Two electrons in a plane and a fixed charge of −0.5 in a trap: a lower bound from the local energy, built term by term

Electrons 1 and 2 move in the xy plane around a fixed centre of charge −0.5. Their distances from it are a and b, and from each other u, and ∇ acts on the coordinates of both. A harmonic trap of frequency 0.4 pulls both towards the centre. E is the ground-state energy. In atomic units
  H = −∇²/2 + V, with V = 1/(2a) + 1/(2b) + 1/u + 2a²/25 + 2b²/25.
A large variational calculation gives E ≈ 2.095095 (computed). The task is to prove a lower bound without a basis set.

The configurations are |a − b| ≤ u ≤ a + b. The cosines of the triangle's angles at 1, 2 and the centre are c₁ = (a² + u² − b²)/(2au), c₂ = (b² + u² − a²)/(2bu) and c = (a² + b² − u²)/(2ab). The lowest state is unique and has no nodes, so it is a function of a, b and u that is symmetric in a and b. With Δ = ∇²,
  |∇a|² = 1, |∇b|² = 1, |∇u|² = 2, ∇a·∇b = 0, ∇a·∇u = c₁, ∇b·∇u = c₂, Δa = 1/a, Δb = 1/b, Δu = 2/u.

The local energy of φ = exp(−S) is
  W = Hφ/φ = V + ΔS/2 − |∇S|²/2.
For any state ψ of this form, integration by parts gives ⟨ψ|H − W|ψ⟩ = ∫|∇ψ − ψ∇φ/φ|²/2 ≥ 0, so E ≥ inf W (Barta's inequality). Here S must be finite inside the region. It may have cusps, but no kink across a surface, which would add a delta function to W. W is concave in the coefficients of S, so optimizing them is a convex problem with one constraint for each configuration, and only a few constraints are active. Adding a multiple of f to S changes W at the rate Δf/2 − ∇S·∇f. It can raise the best bound by at most its coefficient times the sum of these rates, weighted by the active constraints' Lagrange multipliers. Limits are for ε → 0⁺. Where W diverges, the constraint is that its leading coefficient is not negative, and the rates are those of that coefficient. The rates use the printed coefficients. Multipliers and optimized values are only computed. The multipliers add up to 1, apart from those where W diverges, and negligible ones are left out. “Proved” means that W ≥ the bound, with its denominators cleared, was verified rigorously for all configurations by Bernstein subdivision. Proved bounds are rounded down, and the gaps and their percentages come from the bounds and E as printed.

Start with S = α(a + b) + βu + γ(a² + b²), for which
  W = (α + 1)/(2a) + (α + 1)/(2b) + (β + 1)/u + 4γ − β² + 2a²/25 + 2b²/25 − (α + 2γa)²/2 − (α + 2γb)²/2 − βc₁(α + 2γa) − βc₂(α + 2γb).
With γ = 0.2, β = −0.3 and α = −0.2, E ≥ 1.891 is proved, which leaves a gap of 0.20 to the computed E.
At the optimum, the active constraints are:
  (1) a = 1.82, b = 1.82, u = 3.11 (117° apart as seen from the centre): multiplier 1
  (2) a = 2/ε, b = 1/ε, u = 1/ε (both far away, in line on the same side of the centre): ε²W → 2/5 − 10γ², multiplier 0.5
Constraint (1) lies on a = b, where
  W = −β²(4b² − u²)/(4b²) + (α + 1)/b + (β + 1)/u + 4γ + 4b²/25 − (α + 0.5βu/b + 2γb)².

Each new term comes from a scan of simple ones, with constants sized from the variational wave function. Every candidate in turn is added, with all the coefficients roughly optimized, and one is picked by how much of the gap it closes, with a penalty for a long Δf. The other candidates shown are sampled afterwards, favouring those that gain, but leaving out any that beat it or nearly tie. Pairs of the candidates shown are tried too, though some may be skipped. A pair is kept only if it looks clearly better than those tried that include the term picked and have no tiny coefficient. The search also tries dropping a term that it added earlier, or changing any constant in it. These tries are reported only when they are adopted.

Round 1. About 110 candidates are tried for a term δf, including these:
  f = ln(10 + (a − u)²) + ln(10 + (b − u)²).
  f = ln(3 + a − b + u) + ln(3 − a + b + u), Δf = 1/(a(3 + a − b + u)) − 1/(b(3 + a − b + u)) + 2/(u(3 + a − b + u)) − 2(2 + c₁ − c₂)/(3 + a − b + u)² − 1/(a(3 − a + b + u)) + 1/(b(3 − a + b + u)) + 2/(u(3 − a + b + u)) − 2(2 − c₁ + c₂)/(3 − a + b + u)².
  f = ln(100 + a² + b² + u²), Δf = 4(400 + 3a² + 3b²)/(100 + a² + b² + u²)².
  f = ln(1 + a − b + u) + ln(1 − a + b + u), Δf = 1/(a(1 + a − b + u)) − 1/(b(1 + a − b + u)) + 2/(u(1 + a − b + u)) − 2(2 + c₁ − c₂)/(1 + a − b + u)² − 1/(a(1 − a + b + u)) + 1/(b(1 − a + b + u)) + 2/(u(1 − a + b + u)) − 2(2 − c₁ + c₂)/(1 − a + b + u)².
  f = abu/(3 + a + b + u)³.
  f = ln(3 + (a − u)²) + ln(3 + (b − u)²).
  f = b(a − u)/(2 + a + u) + a(b − u)/(2 + b + u).
With all the coefficients optimized again:
  f | rates at (1), (2) | weighted sum | best δ | bound
  ln(10 + (a − u)²) + ln(10 + (b − u)²) | 0.17, 0 | 0.17 | 0.10 | 1.912
  ln(3 + a − b + u) + ln(3 − a + b + u) | −0.10, 0 | −0.1 | −1.5 | 2.025
  ln(100 + a² + b² + u²) | 0.029, 0 | 0.029 | 6.2 | 2.013
  ln(1 + a − b + u) + ln(1 − a + b + u) | −0.23, 0 | −0.23 | −0.37 | 1.964
  abu/(3 + a + b + u)³ | −0.0025, 0 | −0.0025 | −37 | 1.981
  ln(3 + (a − u)²) + ln(3 + (b − u)²) | 0.18, 0 | 0.18 | 0.038 | 1.902
  b(a − u)/(2 + a + u) + a(b − u)/(2 + b + u) | −0.20, 0 | −0.2 | −0.29 | 1.951
Keep ln(3 + a − b + u) + ln(3 − a + b + u), so that S = α(a + b) + βu + γ(a² + b²) + δ(ln(3 + a − b + u) + ln(3 − a + b + u)).
With δ = −1.5, γ = 0.2, β = 0.15 and α = −0.28, E ≥ 2.022 is proved, which leaves a gap of 0.073.
At the optimum, the active constraints are:
  (1) a = 1.6, b = 1.5, u = 3.1 (in line on opposite sides of the centre): multiplier 0.56
  (2) a = 3.88, b = 1.04, u = 2.84 (in line on the same side of the centre): multiplier 0.44
Constraint (2) lies on a = b + ℓ, u = ℓ for some ℓ, where
  W = (3α + δ + 3)/(6b) + (3β + δ + 3)/(3ℓ) + 2(b + ℓ)²/25 + 4γ + 2b²/25 − δ/(2b(3 + 2ℓ)) + δ/(ℓ(3 + 2ℓ)) + δ/(2(3 + 2ℓ)(b + ℓ)) − 4δ/(3 + 2ℓ)² + (3α − δ + 3)/(6(b + ℓ)) − (α + β + 2γ(b + ℓ) + 2δ/(3 + 2ℓ))²/2 − (α − β + 2γb − 2δ/(3 + 2ℓ))²/2.

Round 2. About 100 candidates are tried for a term ηf, including these:
  f = ln(50 + u²), Δf = 8/(50 + u²) − 8u²/(50 + u²)².
  f = au/(20 + a + u) + bu/(20 + b + u).
  f = a²/(2 + a) + b²/(2 + b), Δf = 4/(2 + a) − 5a/(2 + a)² + 2a²/(2 + a)³ + 4/(2 + b) − 5b/(2 + b)² + 2b²/(2 + b)³.
  f = b²/(a + u) + a²/(b + u), Δf = 4/(a + u) − b²/(a(a + u)²) − 2b²/(u(a + u)²) − 4bc₂/(a + u)² + 2b²(3 + 2c₁)/(a + u)³ + 4/(b + u) − a²/(b(b + u)²) − 2a²/(u(b + u)²) − 4ac₁/(b + u)² + 2a²(3 + 2c₂)/(b + u)³.
  f = ln(0.5 + (a − b)²), Δf = 2(a − b)/(a(0.5 + (a − b)²)) − 2(a − b)/(b(0.5 + (a − b)²)) + 4/(0.5 + (a − b)²) − 8(a − b)²/(0.5 + (a − b)²)².
  f = ln(5 + a²) + ln(5 + b²), Δf = 4/(5 + a²) − 4a²/(5 + a²)² + 4/(5 + b²) − 4b²/(5 + b²)².
  f = ln(100 + a² + b² + u²).
With all the coefficients optimized again:
  f | rates at (1), (2) | weighted sum | best η | bound
  ln(50 + u²) | 0.057, −0.014 | 0.026 | 0.82 | 2.039
  au/(20 + a + u) + bu/(20 + b + u) | 0.16, −0.16 | 0.019 | 0.77 | 2.037
  a²/(2 + a) + b²/(2 + b) | 0.62, −0.59 | 0.088 | 0.58 | 2.050
  b²/(a + u) + a²/(b + u) | 0.67, −1.4 | −0.24 | −0.064 | 2.035
  ln(0.5 + (a − b)²) | 3.7, −0.93 | 1.7 | no gain (meaning under about 1% of what is left to gain)
  ln(5 + a²) + ln(5 + b²) | 0.37, −0.23 | 0.11 | 0.38 | 2.046
  ln(100 + a² + b² + u²) | 0.064, −0.049 | 0.014 | 2.0 | 2.045
Keep a²/(2 + a) + b²/(2 + b), so that S = α(a + b) + βu + γ(a² + b²) + δ(ln(3 + a − b + u) + ln(3 − a + b + u)) + η(a²/(2 + a) + b²/(2 + b)).
With η = 0.6, δ = −1.1, γ = 0.18, β = 0.02 and α = −0.602, E ≥ 2.049 is proved, which leaves a gap of 0.046.
At the optimum, the active constraints are:
  (1) a = 1.95, b = 1.95, u = 3.9 (in line on opposite sides of the centre): multiplier 0.41
  (2) a = 2.83, b = 0.73, u = 3.56 (in line on opposite sides of the centre): multiplier 0.37
  (3) a = 3.7, b = 1.65, u = 2.05 (in line on the same side of the centre): multiplier 0.22
Constraint (1) lies on a = 0.5u, b = 0.5u, where
  W = (2α + β + 3)/u + 4γ + u²/25 + 4η/(2 + 0.5u) − 5ηu/(2(2 + 0.5u)²) + ηu²/(2(2 + 0.5u)³) + 2δ/(u(3 + u)) − 4δ/(3 + u)² − (α + β + γu + ηu/(2 + 0.5u) − 0.25ηu²/(2 + 0.5u)² + 2δ/(3 + u))².

Round 3. About 100 candidates are tried for a term ζf, including these:
  f = (b − u)³/(2 + a)² + (a − u)³/(2 + b)².
  f = ln(2 + a + u) + ln(2 + b + u), Δf = 1/(a(2 + a + u)) + 2/(u(2 + a + u)) − (3 + 2c₁)/(2 + a + u)² + 1/(b(2 + b + u)) + 2/(u(2 + b + u)) − (3 + 2c₂)/(2 + b + u)².
  f = (a − u)²/(2 + a + u) + (b − u)²/(2 + b + u).
  f = (b − u)³/(0.5 + a)² + (a − u)³/(0.5 + b)².
With all the coefficients optimized again:
  f | rates at (1), (2), (3) | weighted sum | best ζ | bound
  (b − u)³/(2 + a)² + (a − u)³/(2 + b)² | 0.17, 0.60, −0.65 | 0.15 | 0.0082 | 2.051
  ln(2 + a + u) + ln(2 + b + u) | −0.14, 0.073, −0.17 | −0.068 | −0.43 | 2.077
  (a − u)²/(2 + a + u) + (b − u)²/(2 + b + u) | −0.011, −0.86, 0.73 | −0.16 | −0.030 | 2.052
  (b − u)³/(0.5 + a)² + (a − u)³/(0.5 + b)² | 0.88, 1.3, −1.8 | 0.45 | 0.0028 | 2.051
Keep ln(2 + a + u) + ln(2 + b + u), so that S = α(a + b) + βu + γ(a² + b²) + δ(ln(3 + a − b + u) + ln(3 − a + b + u)) + η(a²/(2 + a) + b²/(2 + b)) + ζ(ln(2 + a + u) + ln(2 + b + u)).
With ζ = −0.43, η = 0.5, δ = −0.99, γ = 0.1875, β = 0.092 and α = −0.505, E ≥ 2.0764 is proved, which leaves a gap of 0.019.

So far, S = −0.505(a + b) + 0.092u + 0.1875(a² + b²) − 0.99(ln(3 + a − b + u) + ln(3 − a + b + u)) + 0.5(a²/(2 + a) + b²/(2 + b)) − 0.43(ln(2 + a + u) + ln(2 + b + u))
gives E ≥ 2.0764. The gap is 9.2% of the first one. Optimized, all the terms give 2.0768, and leaving out one that was added earlier would give:
  without ln(3 + a − b + u) + ln(3 − a + b + u): 2.032
  without a²/(2 + a) + b²/(2 + b): 2.043

The search went further. Those steps are left out, as each gained little or was not proved, but they did lead to a better bound. The best one proved is E ≥ 2.0775, which leaves a gap of 0.018, and comes from
  S = −0.533(a + b) + 0.092u + 0.186(a² + b²) − 0.99(ln(3 + a − b + u) + ln(3 − a + b + u)) + 0.54(a²/(2 + a) + b²/(2 + b)) − 0.42(ln(2 + a + u) + ln(2 + b + u)) + 0.005 ln(0.5 + a + b − u).